Relaxation rate of a birth–death process with inflow

A count n = 0, 1, 2, … rises by one at rate b(n) = 12 (inflow) and falls by one at rate d(n) = 0.05n(n − 1)(n − 2) + 0.2n(n + 3) (three-body loss + recombination with an excess partner). Bound the generator's gap Δ, with no cut-off on n.

Bounds are rounded outwards (lower ones down, upper ones up), and the constant B in Hardy's inequality is rounded up. Percentages come from the printed bounds.

For any observable f, the differences f(n+1) − f(n) decay under a tridiagonal matrix whose row n is −d(n), a(n) = b(n) + d(n+1), −b(n+1). Constants drop out, so its lowest level is Δ. A positive trial vector with successive ratios v(n) gives Chen's Barta-type bound Δ ≥ inf κ(n), κ = a(n) − d(n)/v(n−1) − b(n+1)v(n).
With v = 1, κ = 0.15n² + 0.25n + 0.8, and runs 0.8, 1.2, 1.9, 2.9, 4.2, 5.8, …. Its least value is at n = 0, so Δ ≥ 4/5.

From π(n+1)/π(n) = b(n)/d(n+1), the equilibrium π runs 0.00049, 0.0073, 0.0437, 0.1346, 0.2375, 0.2591, 0.1851, 0.0906, 0.0316, 0.0081, …, with median 5. Hardy's inequality gives Δ ≥ 1/(4B), where B is the largest product of a tail's probability and the resistance Σ1/(πb) between it and the median. From the unrounded π, the largest on each side are 0.186 × 0.970 for n ≤ 3 and 0.132 × 0.772 for n ≥ 7. So Δ ≥ 1/(4 × 0.181) ≥ 1.38.

To force κ ≥ x, take p(n) = b(n+1)v(n) from the pivots p(n) = a(n) − x − b(n)d(n)/p(n−1):
n | b | d | a | p at x = 4.6, rounded down | at 4.8, up
0 | 12 | 0 | 12.8 | 8.2 | 8
1 | 12 | 0.8 | 14 | 8.22 | 8
2 | 12 | 2 | 15.9 | 8.38 | 8.1
3 | 12 | 3.9 | 18.8 | 8.61 | 8.23
4 | 12 | 6.8 | 23 | 8.92 | 8.29
5 | 12 | 11 | 28.8 | 9.4 | 8.08
6 | 12 | 16.8 | 36.5 | 10.4 | 6.75
7 | 12 | 24.5 | 46.4 | 13.5 | −1.95
8 | 12 | 34.4 | 58.8 | – | –
As p(7) ≥ b(8), continue with v = 1. Then κ(8 + j) − 4.6 ≥ 0.15j² + 2.65j + 7.8 ≥ 0, so Δ ≥ 4.6. The pivot −1.95 shows that a finite block has a level at or below 4.8, so Δ ≤ 4.8.

The same two tests, with x optimized:
pivots kept | tail v | Δ ≥ | Δ ≤ | width over the best upper bound | seconds
2 | 1 | 1.17 | 10.3 | 195% | 0.04
4 | 1 | 2.56 | 7.18 | 99% | 0.04
6 | 1 | 4.08 | 5.43 | 29% | 0.04
7 | 1 | 4.48 | 5.00 | 11% | 0.04
9 | 1 | 4.6785 | 4.710 | 0.67% | 0.04
11 | 1 | 4.68716 | 4.68782 | 0.014% | 0.03
13 | 1 | 4.68730 | 4.68732 | <0.001% | 0.04

So 4.68730 ≤ Δ ≤ 4.68732, a width of under 0.001% of the upper bound. Hardy reaches 29% of that bound, and v = 1 reaches 17%. The test function n has ⟨b⟩/Var n ≈ 12.0/2.28, about 1.12 times that bound (uncertified).